Band minimum with Raman-type spin–orbit coupling, in a centred rectangular lattice with plane group cm

A spin-½ particle in the infinite plane has H = p² + 1.5 p₁σy + σz + V, where p₁ and p₂ are the components of −i∇ along ∇x and across it (on the side of ∇y), and

V = −0.8 C₁ − C₂ + 0.5 C₃
C₁ = cos x cos y
C₂ = cos x sin y
C₃ = sin 2y

The coordinates are the phases bᵢ·r of the conventional cell's reciprocal basis, so ∇² = ∂x² + 1.5∂y², with energies in units of ħ²b₁²/2m. Reciprocal vectors G = (h, j) have integer entries with h + j even, and |G|² = h² + 1.5j². Bound its least energy E₁ over all Bloch vectors. Γ is the point k = 0.

Bounds are rounded outwards (lower ones down, upper ones up), and squared distances are rounded up. Percentages come from the printed numbers.

Term by term V ≥ −(0.8×1 + 1×1 + 0.5×1) = −2.3, and subdividing the cell proves V ≥ v = −1.02. First bound E₀, the least energy of p² + V, whose eigenfunction is positive and so fully symmetric.

function | t = p² | mean square
f₁ = 1 | 0 | 1
f₂ = cos x cos y | 2.5 | 1/4
f₃ = cos x sin y | 2.5 | 1/4
f₄ = cos 2x | 4 | 1/2
f₅ = cos 2y | 6 | 1/2
f₆ = sin 2y | 6 | 1/2
f₇ = cos 2x cos 2y | 10 | 1/4
f₈ = cos 2x sin 2y | 10 | 1/4
f₉ = cos x cos 3y | 14.5 | 1/4

C₁f₁ = f₂
C₂f₁ = f₃
C₃f₁ = f₆
Vf₁ = −0.8 f₂ − f₃ + 0.5 f₆
C₁f₃ = (1/4) f₆ + (1/4) f₈
C₂f₃ = (1/4) f₁ + (1/4) f₄ − (1/4) f₅ − (1/4) f₇
C₃f₃ = (1/2) f₂ − (1/2) f₉
Vf₃ = −0.25 f₁ + 0.25 f₂ − 0.25 f₄ + 0.25 f₅ − 0.2 f₆ + 0.25 f₇ − 0.2 f₈ − 0.25 f₉

Orthogonal to f₁ and f₃, p² + V ≥ t + v ≥ 2.5 − 1.02 = 1.48. So E = −0.19 is a lower bound if the Schur complement of p² + V − E on f₁ and f₃ is nonnegative. Each other function lowers that by at most the product of its couplings over t + v − E, which leaves [[a, b], [b, c]], with
a = 0.19 − 0.16/1.67 − 0.125/5.17 ≥ 0.07
c = 0.6725 − 0.015625/1.67 − 0.03125/3.17 − 0.05125/5.17 − 0.025625/9.17 − 0.015625/13.67 ≥ 0.6394
|b| = |−0.25 + 0.05/1.67 + 0.05/5.17| ≤ 0.2104
As a > 0 and ac ≥ b², E₀ ≥ −0.19. From above, f₁ + u f₃ has energy (−0.5 u + 0.625 u²)/(1 + 0.25 u²), and u = 0.39 gives E₀ ≤ −0.096. More functions give −0.156 ≤ E₀ ≤ −0.155.

Without V the least energy is min [p² − √(2.25 p² + 1)] = −145/144, so E₁ ≥ −2.03. Multiplying the minimizing spinor plane wave by that eigenfunction gives E₁ ≤ E₀ − 145/144 ≤ −1.16. Completing squares, H = (p₁ + 0.75σy)² + p₂² − 0.5625 + 1σz + V. A gauge field, even a matrix one, can't bring the kinetic energy below that of the spinor's modulus, so this diamagnetic inequality gives E₁ ≥ E₀ − 0.5625 − 1 ≥ −1.72. Or give a share s of p² to the spin terms and the rest to V, and add the two parts' least energies. These rows include the best of s = 0.1, 0.2, …, 0.9:

s | spin part ≥ | lattice part ≥ | E₁ ≥
0.5 | −1.35 | −0.27 | −1.62
0.7 | −1.12 | −0.36 | −1.48
0.9 | −1.03 | −0.57 | −1.60

V's symmetries, with the spin turned to match and time reversed for each reflection, leave 1/2 of the zone, a polygon with corners (1, 0), (−1, 0), (1, 1/6), (0, 5/6) and (−1, 1/6). Keep 82 spinor waves, and use H ≥ p² − 1.5 |p| − 2.02 on the rest, with |p| ≥ |G| − max |k|, in a Schur complement at energy 1.1, to get a lower matrix. Cut the domain into cells, and let μ be the lower matrix's least eigenvalue at k, which is at most the lowest band there. For any point c, μ − |k − c|² is concave in k, so its least value at the corners bounds the whole cell. With rounded entries, eight triangles give E₁ ≥ −1.48:

corners | μ there | c | squared distance to c | least difference
(0, 0), (−1, 0), (0, 1/12) | −1.19, −1.05, −1.18 | (−0.43, 0) | 0.19, 0.33, 0.20 | −1.38
(0, 1/12), (−1, 0), (−1, 1/6) | −1.18, −1.05, −1.03 | (−0.44, 0.05) | 0.20, 0.32, 0.34 | −1.38
(0, 1/12), (0, 5/6), (−1, 1/6) | −1.18, −1.03, −1.03 | (−0.39, 0.39) | 0.30, 0.45, 0.45 | −1.48
(1/2, 5/12), (0, 5/6), (0, 1/12) | −1.03, −1.03, −1.18 | (0, 0.39) | 0.26, 0.30, 0.15 | −1.33
(1/2, 5/12), (1, 1/6), (0, 5/6) | −1.03, −1.03, −1.03 | (0.5, 0.5) | 0.02, 0.42, 0.42 | −1.45
(1, 0), (0, 0), (0, 1/12) | −1.05, −1.19, −1.18 | (0.43, 0) | 0.33, 0.19, 0.20 | −1.38
(1, 0), (1/2, 5/12), (0, 1/12) | −1.05, −1.03, −1.18 | (0.44, 0.05) | 0.32, 0.21, 0.20 | −1.38
(1, 0), (1, 1/6), (1/2, 5/12) | −1.05, −1.03, −1.03 | (0.76, 0.2) | 0.12, 0.06, 0.14 | −1.17

Ritz's value at about (0.290, 0), found by the bisection below, gives E₁ ≤ −1.186673. The slack is the distance to the best upper bound, as a share of E₀ − E₁ ≈ 1.03. Now bisect the worst cell repeatedly, each half keeping its parent's bound if that is better. Here the corner values and distances aren't rounded.

method | E₁ ≥ | slack | time
diamagnetic | −1.72 | 52% | –
sharing, s = 0.7 | −1.48 | 28% | –
three triangles | −2.05 | 84% | 22 ms
eight triangles | −1.48 | 28% | 82 ms
30 triangles | −1.239 | 5.1% | 0.4 s
120 triangles | −1.18760 | 0.090% | 1.5 s
500 triangles | −1.186674 | 9.7×10⁻⁵% | 5.6 s

So −1.186674 ≤ E₁ ≤ −1.186673. At Γ the band is at least −1.1837, so the minimum isn't there. The spin terms gain between 1.02 and 1.03 times what they do without V. At other couplings:

spin–orbit terms times | E₀ − E₁ | without V | a near-best k
0.5 | [1.00, 1.01] | 1.00 | (0, 0)
1 | [1.03, 1.04] | 1.01 | (0.29, 0)
1.5 | [1.51, 1.52] | 1.46 | (−1.00, 0)